Casimir inequalities for the spin-(½, 1) Heisenberg comb on a J₁–J₂ backbone

Each cell n ∈ ℤ has spins aₙ and bₙ of lengths ½ and 1 (ħ = 1), and

H = Σₙ [aₙ·aₙ₊₁ − 2 aₙ·bₙ + 2 aₙ·aₙ₊₂].

Bound the ground-state energy per cell, e, in exact rationals by adding angular momenta.

Bounds and percentage ranges are rounded outwards (lower ends down, upper ends up), but a fraction's decimal after ≈ is rounded to the nearest. The gap and percentages come from the printed bounds.

Averaged over n, let x = ⟨aₙ·aₙ₊₁⟩, y = ⟨aₙ·bₙ⟩ and z = ⟨aₙ·aₙ₊₂⟩, so that e = x − 2y + 2z. A block here is two groups of spins, with one coupling inside each and one between them. The pairs in a group of total length A add up to [A(A + 1) − Σs(s + 1)]/2, and groups of lengths A ≥ B have a scalar product in [−B(A + 1), AB]. A block's lowest level is a linear inequality on the means, and a linear program combines these.

Single bonds give x ≥ −3/4, y ≤ 1/2 and z ≥ −3/4, so e ≥ −3/4 − 1 − 3/2 = −13/4 = −3.25.

Blocks of three spins:
- (a₁ + a₂ + a₃)² ≥ 3/4 (spin ½ or more) puts its three pairs' sum at or above (3/4 − 3×3/4)/2, so 2x + z ≥ −3/4 (the last optimum had −9/4).
- a₃·(a₁ + a₅) ≥ −½×(1 + 1), so z ≥ −1/2 (was −3/4).
Then e = (1/2)(2x + z) − 2y + (3/2)z ≥ −3/8 − 1 − 3/4 = −17/8 = −2.125. An optimal point is x = −1/8, y = 1/2, z = −1/2. Such blocks of four, five or six gain nothing in x, y and z alone.

Bring in the uncoupled p = ⟨aₙ·aₙ₊₃⟩ and q = ⟨aₙ·aₙ₊₄⟩, which must cancel in the end:
- With a₁ + a₂ + a₄ + a₅ of length 0, 1 or 2, 4 a₃·(a₁ + a₂ + a₄ + a₅) + a₁·a₂ + a₁·a₄ + a₁·a₅ + a₂·a₄ + a₂·a₅ + a₄·a₅ is at least 0 − 3/2 = −3/2, −4 − 1/2 = −9/2 or −6 + 3/2 = −9/2, so 10x + 9z + 2p + q ≥ −9/2.
- With a₁ + a₂ of length 0 or 1, −2 a₅·(a₁ + a₂) + a₁·a₂ is at least 0 − 3/4 = −3/4 or −1 + 1/4 = −3/4, so x − 2p − 2q ≥ −3/4.
- (a₁ + a₃ + a₅)² ≥ 3/4 (spin ½ or more) puts its three pairs' sum at or above (3/4 − 3×3/4)/2, so 2z + q ≥ −3/4.
Then e = (1/11)(10x + 9z + 2p + q) + (1/11)(x − 2p − 2q) − 2y + z + (1/11)(2z + q) ≥ −9/22 − 3/44 − 1 − 1/2 − 3/44 = −45/22 ≈ −2.0455. An optimal point is x = −1/22, y = 1/2, z = −1/2, p = 9/88, q = 1/4.

All two-group blocks of up to six among nine consecutive spins (ordered a₁, b₁, a₂, …), with 13 unknowns, give e ≥ −2.0388 from 8 inequalities, a separate certificate that is not printed. The uncoupled p and q were picked with hindsight, by trying subsets of the means in this program's certificate.

From above, take products of blocks in which two groups at full length are coupled to their least total spin. The projection theorem gives the moments, and a bond between blocks has their product. Periods of 1, 2, 3 and 4 cells were searched.
- Single spins, repeated every four cells: point a₁, b₁, a₂, b₂ up and a₃, b₃, a₄, b₄ down. Then x = (2×1/4 − 2×1/4)/4 = 0, y = 1/2 and z = −1/4, so e ≤ −3/2 = −1.5.
- Pairs: nothing lower was found.
- Up to five spins: nothing lower was found.

Numerically, locally translation-invariant density matrices on 9 spins certify e ≥ −1.822 (2 s for the best cluster tried), and a matrix-product state of bond dimension 32 certifies e ≤ −1.713 (2 s). The gap between the rational bounds −2.0388 (from all two-group blocks) and −3/2 is 0.539, about 31% of |e| ≈ 1.713. By the numerical bounds, the rational lower bound's own error is 40 to 61% of that gap.

The matrix-product state has x = −0.022, y = 0.472, z = −0.374, p = 0.026 and q = 0.203 (uncertified). Its excess over −45/22, which includes its own error, is the sum of each inequality's slack times its multiplier:

inequality | slack | multiplier | product
10x + 9z + 2p + q ≥ −9/2 | 1.169 | 1/11 | 0.106
x − 2p − 2q ≥ −3/4 | 0.270 | 1/11 | 0.025
y ≤ 1/2 | 0.028 | 2 | 0.056
z ≥ −1/2 | 0.126 | 1 | 0.126
2z + q ≥ −3/4 | 0.205 | 1/11 | 0.019

These products, from the rounded means, add up to 0.332.

With coupling J on the z bonds, e = x − 2y + Jz. Keep to coupled pairs. Other blocks then matter too:
- a₂·(a₁ + a₃) ≥ −½×(1 + 1), so x ≥ −1/2.

J | optimal x, y, z | e ≥
0 to 1/2 | −1/2, 1/2, 1/4 | −3/2 + (1/4)J
1/2 to 8 | −1/8, 1/2, −1/2 | −9/8 − (1/2)J